Casimir inequalities for a spin-½ Heisenberg strip with four sites, one square and one pentagon per cell

Each cell n ∈ ℤ has spins aₙ, bₙ, cₙ and dₙ of length ½ (ħ = 1), and

H = Σₙ [aₙ·bₙ + bₙ·aₙ₊₁ + aₙ·cₙ + cₙ·aₙ₊₁ + cₙ·dₙ + dₙ·dₙ₊₁].

Bound the ground-state energy per cell, e, in exact rationals by adding angular momenta.

Bounds and percentage ranges are rounded outwards (lower ends down, upper ends up), but a fraction's decimal after ≈ is rounded to the nearest. The gap and percentages come from the printed bounds.

Averaged over n, let x = ⟨aₙ·bₙ + bₙ·aₙ₊₁⟩/2, y = ⟨aₙ·cₙ + cₙ·aₙ₊₁⟩/2, z = ⟨cₙ·dₙ⟩ and u = ⟨dₙ·dₙ₊₁⟩, so that e = 2x + 2y + z + u. A block here is two groups of spins, with one coupling inside each and one between them. The pairs in a group of total length A add up to [A(A + 1) − Σs(s + 1)]/2, and groups of lengths A ≥ B have a scalar product in [−B(A + 1), AB]. A block's lowest level, averaged over its images under the lattice's symmetries, is a linear inequality on the means, and a linear program combines these.

Single bonds give x ≥ −3/4, y ≥ −3/4, z ≥ −3/4 and u ≥ −3/4, so e ≥ −3/2 − 3/2 − 3/4 − 3/4 = −9/2 = −4.5.

Blocks of three spins:
- b₁·(a₁ + a₂) ≥ −½×(1 + 1), so x ≥ −1/2 (the last optimum had −3/4).
- c₁·(a₁ + a₂) ≥ −½×(1 + 1), so y ≥ −1/2 (was −3/4).
- d₂·(d₁ + c₂) ≥ −½×(1 + 1), so z + u ≥ −1 (was −3/2).
Then e = 2x + 2y + (z + u) ≥ −1 − 1 − 1 = −3. An optimal point is x = −1/2, y = −1/2, z = −1/2, u = −1/2.

Blocks of four spins:
- a₂·(b₁ + c₁ + b₂) ≥ −½×(3/2 + 1), so 2x + y ≥ −5/4 (was −3/2).
- c₁·(a₁ + d₁ + a₂) ≥ −½×(3/2 + 1), so 2y + z ≥ −5/4 (was −3/2).
- d₂·(d₁ + c₂ + d₃) ≥ −½×(3/2 + 1), so z + 2u ≥ −5/4 (was −3/2).
Then e = (2x + y) + (1/2)(2y + z) + (1/2)(z + 2u) ≥ −5/4 − 5/8 − 5/8 = −5/2 = −2.5. An optimal point is x = −1/2, y = −1/4, z = −3/4, u = −1/4. Such blocks of five or six gain nothing in x, y, z and u alone.

Bring in the uncoupled p = ⟨cₙ·dₙ₊₁ + dₙ·cₙ₊₁⟩/2 and q = ⟨cₙ·cₙ₊₁⟩, which must cancel in the end:
- a₂·(b₁ + c₁ + b₂ + c₂) ≥ −½×(2 + 1), so x + y ≥ −3/4.
- With c₁ + c₂ of length 0 or 1, 2 (c₁ + c₂)·(d₁ + a₂ + d₂) + 5 c₁·c₂ is at least 0 − 15/4 = −15/4 or −5 + 5/4 = −15/4, so 4y + 4z + 4p + 5q ≥ −15/4.
- (d₁ + c₂ + d₂)² ≥ 3/4 (spin ½ or more) puts its three pairs' sum at or above (3/4 − 3×3/4)/2, so z + u + p ≥ −3/4.
- With c₁ + d₁ of length 0 or 1, −2 c₂·(c₁ + d₁) + c₁·d₁ is at least 0 − 3/4 = −3/4 or −1 + 1/4 = −3/4, so z − 2p − 2q ≥ −3/4.
Then e = (10/7)(x + y) + (2/7)(2x + y) + (1/14)(4y + 4z + 4p + 5q) + (13/28)(z + 2u) + (1/14)(z + u + p) + (5/28)(z − 2p − 2q) ≥ −15/14 − 5/14 − 15/56 − 65/112 − 3/56 − 15/112 = −69/28 ≈ −2.4643. An optimal point is x = −1/2, y = −1/4, z = −19/28, u = −2/7, p = 3/14, q = −5/28.

All two-group blocks of up to six among nine consecutive spins (ordered a₁, b₁, c₁, d₁, a₂, …), with 23 unknowns, give e ≥ −42/19 ≈ −2.2105 from 10 inequalities, a separate certificate that is not printed. The uncoupled p and q were picked with hindsight, by trying subsets of the means in this program's certificate.

From above, take products of blocks in which two groups at full length are coupled to their least total spin. The projection theorem gives the moments, and a bond between blocks has their product. Periods of 1 and 2 cells were searched.
- Single spins, repeated every two cells: point a₁, d₁, a₂ up and b₁, c₁, b₂, c₂, d₂ down. Then x = −1/4, y = −1/4, z = (−1/4 + 1/4)/2 = 0 and u = −1/4, so e ≤ −5/4 = −1.25.
- Pairs, repeated every cell: couple a₁ with b₁ to a singlet, so that ⟨a₁·b₁⟩ = −3/4; likewise c₁ with d₁. Then x = (−3/4 + 0)/2 = −3/8, y = 0, z = −3/4 and u = 0, so e ≤ −3/2 = −1.5.
- Up to five spins, repeated every two cells: couple b₁ + c₁ + b₂ (spin 3/2) with a₁ + a₂ (spin 1) to total spin ½, pointing up, so that, for example, ⟨a₁·b₁⟩ = −5/12, ⟨bᶻ₁⟩ = 5/18 and ⟨aᶻ₁⟩ = −1/6; couple d₁ + c₂ (spin 1) with d₂ to total spin ½, pointing up, so that, for example, ⟨d₁·d₂⟩ = −1/2, ⟨dᶻ₁⟩ = 1/3 and ⟨dᶻ₂⟩ = −1/6. Then x = (−3×5/12 − 5/108)/4 = −35/108, y = (−2×5/12 − 2×1/18)/4 = −17/72, z = (5/54 − 1/2)/2 = −11/54 and u = (−1/2 − 1/18)/2 = −5/18, so e ≤ −173/108 ≈ −1.6019.

Numerically, weighted clusters of 13 spins certify e ≥ −2.068 (0.6 s for the best cluster tried), and a matrix-product state of bond dimension 32 certifies e ≤ −1.997 (2 s). The gap between the rational bounds −42/19 (from all two-group blocks) and −173/108 is 0.609, about 30% of |e| ≈ 1.997. By the numerical bounds, the rational lower bound's own error is 23 to 36% of that gap.

The matrix-product state has x = −0.3777, y = −0.3117, z = −0.2587, u = −0.3596, p = 0.0535 and q = 0.1241 (uncertified). Its excess over −69/28 is the sum of each inequality's slack times its multiplier:

inequality | slack | multiplier | product
x + y ≥ −3/4 | 0.0606 | 10/7 | 0.0866
2x + y ≥ −5/4 | 0.1829 | 2/7 | 0.0523
4y + 4z + 4p + 5q ≥ −15/4 | 2.3029 | 1/14 | 0.1645
z + 2u ≥ −5/4 | 0.2721 | 13/28 | 0.1263
z + u + p ≥ −3/4 | 0.1852 | 1/14 | 0.0132
z − 2p − 2q ≥ −3/4 | 0.1361 | 5/28 | 0.0243

These products, from the rounded means, add up to 0.4672.

With coupling J on the u bonds, e = 2x + 2y + z + Ju. Keep to coupled pairs. Other blocks then matter too:
- d₂·(d₁ + d₃) ≥ −½×(1 + 1), so u ≥ −1/2.

J | optimal x, y, z, u | e ≥
0 to 2 | −1/2, −1/4, −3/4, −1/4 | −9/4 − (1/4)J
2 to 4 | −1/2, −1/4, −1/4, −1/2 | −7/4 − (1/2)J